Effective mass along ∇x from the ground state's density, in a centred rectangular lattice with plane group cm

In the infinite continuum, H = −∇² + (∇²√ρ)/√ρ has ground state √ρ, where

ρ = 1 − 0.7 C₁ + 0.35 C₂
C₁ = cos x sin y
C₂ = sin 2y

The coordinates are the phases of the reciprocal basis vectors, in which ∇² = ∂x² + 1.5∂y². For small k along ∇x the lowest band is φ|k|². Bound φ = m/m*, which is also a mean-field condensate's superfluid fraction at this density.

Bounds are rounded outwards (lower ones down, upper ones up). Percentages come from the printed numbers.

For periodic u, the state √ρ exp(iκ(x + u)) has energy κ²J, where J = ⟨ρ|∇(x + u)|²⟩ is a mean over the cell. The best u is exact to order κ², so φ = min J. Subdividing the cell proves 0.09 ≤ ρ ≤ 1.91, so φ ≥ 0.09. By Cauchy–Schwarz, any conserved current also gives a lower bound. A uniform one gives φ ≥ 1/⟨1/ρ⟩ ≥ 0.70, and straight streamlines (Leggett) the mean of each line's harmonic mean, φ ≥ 0.84. At fixed x, ρ averages to 1, so no u(x) improves on φ ≤ 1.

Any u has a residual r = ∇·ρ∇(x + u), and correcting it would lower J by exactly ⟨r (−∇·ρ∇)⁻¹ r⟩. Replacing ρ there by its extremes puts the minimum between J − R/0.09 and J − R/1.91, where R = ⟨r (−∇²)⁻¹ r⟩. These five waves are needed, with −∇²f = tf:

wave | t | mean square
f₁ = sin x sin y | 2.5 | 1/4
f₂ = sin x cos y | 2.5 | 1/4
f₃ = sin 2x | 4 | 1/2
f₄ = sin 2x cos 2y | 10 | 1/4
f₅ = sin x cos 3y | 14.5 | 1/4

∇x·∇C₁ = −f₁ and ∇x·∇C₂ = 0. So u = 0 has r = 0.7 f₁ and R = 0.7²×(1/4)/2.5 ≈ 0.04900, giving 0.455 ≤ φ ≤ 0.975, which gains nothing from below. Next vary u in f₁.

−∇·(C₁∇f₁) = (1/2) f₃ − (5/4) f₄
−∇·(C₂∇f₁) = −(1/4) f₂ − (11/4) f₅

With coefficient c₁, J = 1 − 0.35 c₁ + 0.625 c₁². Near its minimum, u = 0.28 f₁ has J ≈ 0.9510 and
r = 0.0245 f₂ + 0.098 f₃ − 0.245 f₄ + 0.2695 f₅.
Then R ≈ 0.00401 (37% from f₄, 31% from f₅, 30% from f₃ and the rest from f₂), so 0.906 ≤ φ ≤ 0.949. The best u has the symmetry of ∇x·∇ρ, and all such waves up to a cutoff give:

symmetrized waves in u | J ≤ | φ ≥ | φ ≤ | width/(1 − φ) | time
2 with t ≤ 2.5 | 0.951 | 0.906 | 0.949 | 79% | 0.6 ms
5 with t ≤ 10 | 0.949 | 0.927 | 0.948 | 39% | 9 ms
12 with t ≤ 22 | 0.9462 | 0.9419 | 0.9460 | 7.5% | 0.7 ms
27 with t ≤ 42 | 0.94561 | 0.94487 | 0.94557 | 1.3% | 0.8 ms
60 with t ≤ 98.5 | 0.945496 | 0.945421 | 0.945493 | 0.13% | 1 ms
133 with t ≤ 214 | 0.9454834 | 0.9454806 | 0.9454832 | 0.0048% | 7 ms
294 with t ≤ 474 | 0.94548282 | 0.94548278 | 0.94548282 | 7.3×10⁻⁵% | 10 ms

So 1.05766067 ≤ m*/m ≤ 1.05766073. Second order in ρ − 1 gives 1 − 0.04900, which is provably too high, by about 10% of 1 − φ. Along ∇y, φ lies in [0.8317, 0.8318], so that direction is heavier.

Changing the modulation gives:

ρ | second order | certified φ
1 − 0.35 C₁ + 0.175 C₂ | 0.9878 | [0.9874, 0.9875]
1 + 0.35 C₂ | 1 | 1
1 − 0.7 C₁ | 0.9510 | [0.9477, 0.9478]